Weighted clusters for the transverse-field Ising ferromagnet on a 1/3-depleted square lattice, J = (−0.5, −1, −1), h = 1.5

Spins 1/2 with Pauli matrices X, Y, Z sit on an infinite square lattice with 1/3 of its sites removed. Its 2D cell has four sites (A1, A2, B1, B2), and A2(−1,0) is A2 shifted by (−1,0) cells. Each cell's five bonds form three symmetry classes:
class 1, J₁ = −0.5: A1–A2, A1–A2(−1,0) (making chains)
class 2, J₂ = −1: A1–B1, A2–B2(0,−1) (making dimers)
class 3, J₃ = −1: B1–B2 (making dimers)
H = Σ J ZᵢZⱼ − h Σ Xᵢ counts each bond once, with h = 1.5. Bound the ground-state energy per site, e.

Bounds are rounded outwards (lower ones down, upper ones up), and a tiny safety margin can shift even round values. Unless stated otherwise, gaps and percentages come from the printed numbers.

Let z₁, z₂, z₃ be the means of ⟨ZZ⟩ over each class and x(A), x(B) those of ⟨X⟩ over each letter's sites. Then e = −0.25 z₁ − 0.5 z₂ − 0.25 z₃ − 0.75 x(A) − 0.75 x(B). A site's X term anticommutes with its half of its bonds, of norm 1 at an A site and 1 at a B site. Their squares add, so e ≥ −(1/2)√(1.5² + 1²) − (1/2)√(1.5² + 1²) ≥ −1.8028.

Any state bounds e from above. These repeat a unit along the given cell vectors, perhaps with commuting or disjoint gates on top, so that interval arithmetic can evaluate them on the infinite lattice.
optimized unit | repeated by | e ≤
four unentangled spins | (1,0) (0,1) | −1.5625 + 10⁻⁶
four spins with 5 commuting gates exp(−iθSᶻSᶻ), one a bond, in local axes | (1,0) (0,1) | −1.6337
one 16-site cluster | (2,0) (0,2) | −1.6378
one 16-site cluster joined by two 4-site gates | (2,0) (0,2) | −1.6476

For Anderson's cluster bound, spread one cell's total couplings, −1 for z₁, −2 for z₂, −1 for z₃, −3 for x(A) and −3 for x(B), over the matching terms in a cluster, to make an operator W. Averaged over its symmetry copies, ⟨W⟩ = 4e in the ground state, so e ≥ λ/4 for its lowest eigenvalue λ. The weights can be tuned, and other terms added with weights that cancel over equivalent places, since neither changes that average. These are five of 31 clusters tried with tuned weights, each the best trade-off of bound and simplicity in its size range, except IV, picked as a weaker contrast:
I, A1 with its three neighbours and two further sites: A1, B1, B2, A2(0,1), A2, A2(−1,0)
II, a class-3 bond with its two neighbours and four further sites: B1, B2, A1, A2(0,1), A2, A1(0,1), A2(−1,0), A1(1,1)
III, A1 with its three neighbours and six further sites: A1, B1, B2, A2(0,1), A2, A2(−1,0), B2(0,−1), B2(−1,−1), A1(1,0), A1(−1,0)
IV, a decagon: A1, A2, A1(1,0), B1(1,0), B2(1,0), A2(1,1), A1(1,1), A2(0,1), B2, B1
V, a class-3 bond with its two neighbours and eight further sites: B1, B2, A1, A2(0,1), A2, A1(0,1), A2(−1,0), A1(1,1), B1(0,1), B2(0,−1), B1(1,1), B2(−1,−1)

The table has certified lower bounds on e, with the number of free weights in brackets. The gap is from a row's best bound to the best trial state's energy, relative to that energy's magnitude, 1.6476.
cluster | sites | bonds by class | equal weights | tuned weights | added pair terms | added three-site terms | gap | seconds
I | 6 | 2+2+1 | −1.7020 | −1.6665 (4) | −1.6664 (9) | −1.6664 (23) | 1.1% | 0.3
II | 8 | 4+2+1 | −1.7087 | −1.6620 (1) | none free | none free | 0.87% | 0.5
III | 10 | 4+4+1 | −1.7193 | −1.6585 (8) | −1.6550 (29) | −1.6549 (113) | 0.44% | 25
IV | 10 | 4+4+2 | −1.6783 | −1.6742 (1) | none free | none free | 1.6% | 0.3
V | 12 | 4+6+1 | −1.7296 | −1.6573 (3) | −1.6567 (8) | not run | 0.55% | 3
On III, tuned weights close 85% of the gap from −1.7193, added pair terms 4.9% and added three-site terms 0.14%. The 8 sites of II beat the 10 of IV by 0.0122.

Number the sites of III from 1 to 10. Each row's terms share its weight evenly.
for | terms | equal weight | mean in a ground state of that W | tuned weight
z₁ | 1–5, 1–6 | −0.5 | 0.318 | −0.89
z₁ | 5–9, 6–10 | −0.5 | 0.270 | −0.11
z₂ | 1–2 | −0.5 | 0.492 | −1.33
z₂ | 3–4 | −0.5 | 0.463 | −0.35
z₂ | 5–7, 6–8 | −1 | 0.390 | −0.32
z₃ | 2–3 | −1 | 0.627 | −1
x(A) | 1 | −0.5 | 0.794 | −1.99
x(A) | 4 | −0.5 | 0.875 | −0.08
x(A) | 5, 6 | −1 | 0.849 | −0.91
x(A) | 9, 10 | −1 | 0.961 | −0.02
x(B) | 2 | −0.75 | 0.707 | −1.9
x(B) | 3 | −0.75 | 0.714 | −0.99
x(B) | 7, 8 | −1.5 | 0.919 | −0.11
Equal weights let x(B) be 0.707 on site 2 but 0.919 on the equivalent site 7. Tuning gives these two terms the weights −1.9 and −0.055, and both means become 0.863 in a mixture of the tuned W's lowest states. With these rounded weights, interval Cholesky factorization proves W ≥ −6.6339, so e ≥ −1.6585.

That optimum still tells apart operators that the lattice makes equivalent. Added terms equalize the sets (a) and (b) in turn, each the best of up to four tried, using three of the 21 further free weights.
set | added terms | mean just before its turn | weight
(a) | Z₁Z₇, Z₁Z₈ | 0.158 | −0.11
(a) | Z₂Z₅, Z₂Z₆ | 0.183 | 0.05
(a) | Z₇Z₉, Z₈Z₁₀ | 0.356 | 0.06
(b) | Z₂Z₉, Z₂Z₁₀ | 0.114 | −0.07
(b) | Z₅Z₈, Z₆Z₇ | 0.204 | 0.07
The 13 earlier weights are now −0.83, −0.17, −1.35, −0.37, −0.28, −1, −1.98, −0.12, −0.87, −0.03, −1.96, −1.04, 0. With this rounding, W ≥ −6.6230, so e ≥ −1.6558, a gain of 0.0027. With unrounded weights, the two steps bring 69% and 31% of the gain. The table's −1.6550 comes from a separate certificate, with all 29 free weights tuned to seven decimals.

The best lower bound is the table's entry for III with added three-site terms, whose certificate isn't printed. So −1.6549 ≤ e ≤ −1.6476, which is 0.0851 to 0.0924 below the unentangled state's −1.5625. Quantum Monte Carlo on 864 sites at temperature 1/10 gives an uncertified −1.6511 ± 0.0005.
uncertified mean | optimum of cluster III | best trial state | difference × coefficient in e
z₁ | 0.2468 | 0.1712 | 0.0189
z₂ | 0.3710 | 0.3375 | 0.0168
z₃ | 0.3722 | 0.3491 | 0.0058
x(A) | 0.8843 | 0.9124 | −0.0211
x(B) | 0.8685 | 0.8860 | −0.0131
The last column adds up to 0.0073, which is cluster III's gap.

Retuning cluster III, without added terms, at other values of h gives these bounds, beside some of its uncertified means:
h | e ≥ | x(A) | x(B)
0 | −1.0001 | 0.00 | 0.00
0.5 | −1.0636 | 0.26 | 0.26
1 | −1.2731 | 0.61 | 0.61
2 | −2.1141 | 0.94 | 0.93
2.5 | −2.5899 | 0.97 | 0.96
3.5 | −3.5634 | 0.98 | 0.98
Used as a trial state at another h, the original ground state has energy e + (−0.5 x(A) − 0.5 x(B))(h − 1.5), which can't be below that row's bound. Since e ≤ −1.6476, h = 2 gives 0.5 x(A) + 0.5 x(B) ≤ (−2.1141 + 1.6476)/(−0.5) ≤ 0.933 and h = 1 gives 0.5 x(A) + 0.5 x(B) ≥ (−1.2731 + 1.6476)/0.5 ≥ 0.749.